Pairing of 9 active electrons in shells of a circular disc: quasi-spin bounds

Above eleven frozen levels, the model keeps four levels at ε = 0, 0.4, 2.3, 2.4 (in model units), with room for 2, 2, 2, 2 time-reversed pairs. Of the 9 electrons, one in level 4 stays unpaired (seniority 1), and its fixed energy 2.4 is left out. With p_j pairs in level j, and S₊ = Σ S_j₊ creating a pair in any state,
H = 0.8 p₂ + 4.6 p₃ + 4.8 p₄ − G S₊S₋, G = 0.8.
Bound the lowest energy E in this sector.

Bounds are rounded outwards (lower ones down, upper ones up), and the terms that go into them to the safe side. Gaps come from the printed numbers, unless stated otherwise.

Blocking leaves Ω = 2, 2, 2, 1 places for 4 pairs. The levels are quasi-spins 1, 1, 1, 1/2, with S_j₊S_j₋ = p_j(Ω_j − p_j + 1). The Fermi sea p = (2, 2, 0, 0) gives E ≤ 1.6 − 0.8·(2·1 + 2·1) = −1.6. The total quasi-spin is ≤ 7/2, so its Casimir gives S₊S₋ ≤ 4·4 = 16 and E ≥ 1.6 − 0.8·16 = −11.2. The state φ that attains 16 fills each level to 4/7, and has energy (4/7)·15.6 − 12.8 ≤ −3.88.

Cauchy–Schwarz. Here the hole ordering S₊S₋ = S₋S₊ + 1 does better. With weights w = 0.21, 0.24, 0.32, 0.23 of sum 1, S₋S₊ ≤ Σ S_j₋S_j₊/w_j, so H ≥ Σ f_j(p_j) − 0.8 with convex f_j:
f₁ = −(0.8/0.21)(p + 1)(2 − p), increments 0, 7.62
f₂ = 0.8 p − (0.8/0.24)(p + 1)(2 − p), increments 0.80, 7.47
f₃ = 4.6 p − (0.8/0.32)(p + 1)(2 − p), increments 4.60, 9.60
f₄ = 4.8 p − (0.8/0.23)(p + 1)(1 − p), increments 8.28
The 4 smallest increments end at 7.47 (next: 7.62) and give p = (1, 2, 1, 0), so E ≥ −7.62 + 1.6 − 0.4 − 3.479 − 0.8 ≥ −10.70.

Pair vibrations (RPA). Close the lowest two levels, with four pairs and energy 1.6. Let b = S_j₋/√Ω_j above and S_j₊/√Ω_j below. Then b†b is at most the number of excitations and [b, b†] ≤ 1, so Bogoliubov's sum of squares for true bosons, if stable, still bounds H from below. Give the bosons the coupling 0.29, and bound the other 0.51 of G by the Casimir. The modes solve
2/z + 2/(z − 0.8) + 2/(4.6 − z) + 1/(4.8 − z) = 1/0.29.
At z = 2.335 the left side is at most 0.85654 + 1.30294 + 0.88301 + 0.40568 < 1/0.29, so this chemical potential is stable, and the roots below that are ≤ 0.297 and 2.335. Their shifts from the closed levels give the zero-point energy, so E ≥ 1.6 − (0.297 − 0) − (2.335 − 0.8) − 0.51·16 ≥ −8.40.

Barta. No off-diagonal element of H is positive, so E is at least the least local energy Hψ/ψ of any ψ > 0. With the amplitude Π x_j^p_j on each placement of the 4 pairs, Hψ/ψ = Σ 2ε_j p_j − G[4 + (Σ p_j/x_j)(Σ (Ω_j − p_j) x_j)]. For x = 1, 0.91, 0.46, 0.46, the five lowest of the 13 fillings p and the highest are
(2, 2, 0, 0): 1.6 − 0.8·(4 + 4.198·1.38) ≥ −6.24
(1, 0, 2, 1): 14 − 0.8·(4 + 7.522·2.82) ≥ −6.17
(0, 1, 2, 1): 14.8 − 0.8·(4 + 7.621·2.91) ≥ −6.15
(2, 0, 2, 0): 9.2 − 0.8·(4 + 6.348·2.28) ≥ −5.58
(2, 1, 1, 0): 5.4 − 0.8·(4 + 5.273·1.83) ≥ −5.52
(1, 2, 0, 1): 6.4 − 0.8·(4 + 5.372·1.92) ≥ −5.06
So E ≥ −6.24.

Two-level pieces. Write H as a sum of three pieces, each with one step of the spectrum and a share of G, so that E is at least the sum of their minima. With q pairs above level k, a piece is tridiagonal in q, for two quasi-spins that Perron–Frobenius makes maximal.
k | piece | quasi-spins | q | lowest ≥
1 | 0.8 q − 0.096 S₊S₋ | 1, 5/2 | 2 to 4 | 0.440
2 | 3.8 q − 0.688 S₊S₋ | 2, 3/2 | 0 to 3 | −6.012
3 | 0.2 q − 0.016 S₊S₋ | 3, 1/2 | 0 to 1 | −0.208
Piece 1 has diagonal (0.64, 1.344, 2.432) and off-diagonal −0.096·(√18, 4). Shifted by −0.440, its pivots are 0.200, 0.0746, 0.014 > 0.
Piece 2 has diagonal (−2.752, −2.392, 0.72, 6.584) and off-diagonal −0.688·(√12, √24, √18). Shifted by 6.012, its pivots are 3.26, 1.88, 0.682, 0.097 > 0.
Piece 3 has diagonal (−0.192, −0.008) and off-diagonal −0.016·(√12). Shifted by 0.208, its pivots are 0.0160, 0.0080 > 0.
Summing all three, E ≥ −5.780.

The projected BCS state (S₁₊ + 0.88 S₂₊ + 0.42 S₃₊ + 0.41 S₄₊)⁴|blocked⟩/4! has a squared norm of about 2.47, the t⁴ coefficient of (1 + t)² (1 + 0.7744 t)² (1 + 0.1764 t)² (1 + 0.1681 t). It has ⟨p⟩ ≈ 1.58, 1.48, 0.638, 0.307 and, from unrounded values, Σ 2ε_j⟨p_j⟩ ≤ 5.586 and ⟨S₊S₋⟩ ≥ 13.9049, so E ≤ 5.586 − 0.8·13.9049 ≤ −5.537. Barta's least and greatest local energies Hψ/ψ for a converged ψ > 0 (13 components, 20 ms) give −5.550 ≤ E ≤ −5.549, with ⟨p⟩ ≈ 1.58, 1.48, 0.632, 0.299. That upper bound is a gain of 3.949 on the sea, of which this projected state misses 0.30%.

The column G = 0.8 gives the gap from each lower bound above to −5.549, as a share of that gain. The other two use their own gains, and retuned, unrounded bounds.
method | G = 0.2 | G = 0.8 | G = 3.2 | time
Casimir | 1522% | 143% | 22% | <1 ms
Cauchy–Schwarz | 470% | 130% | 62% | 30 ms
bosons | 23% | 72% | 13% | 70 ms
Barta | 134% | 17% | 0.65% | 20 ms
two-level pieces | 15% | 5.8% | 0.22% | 30 ms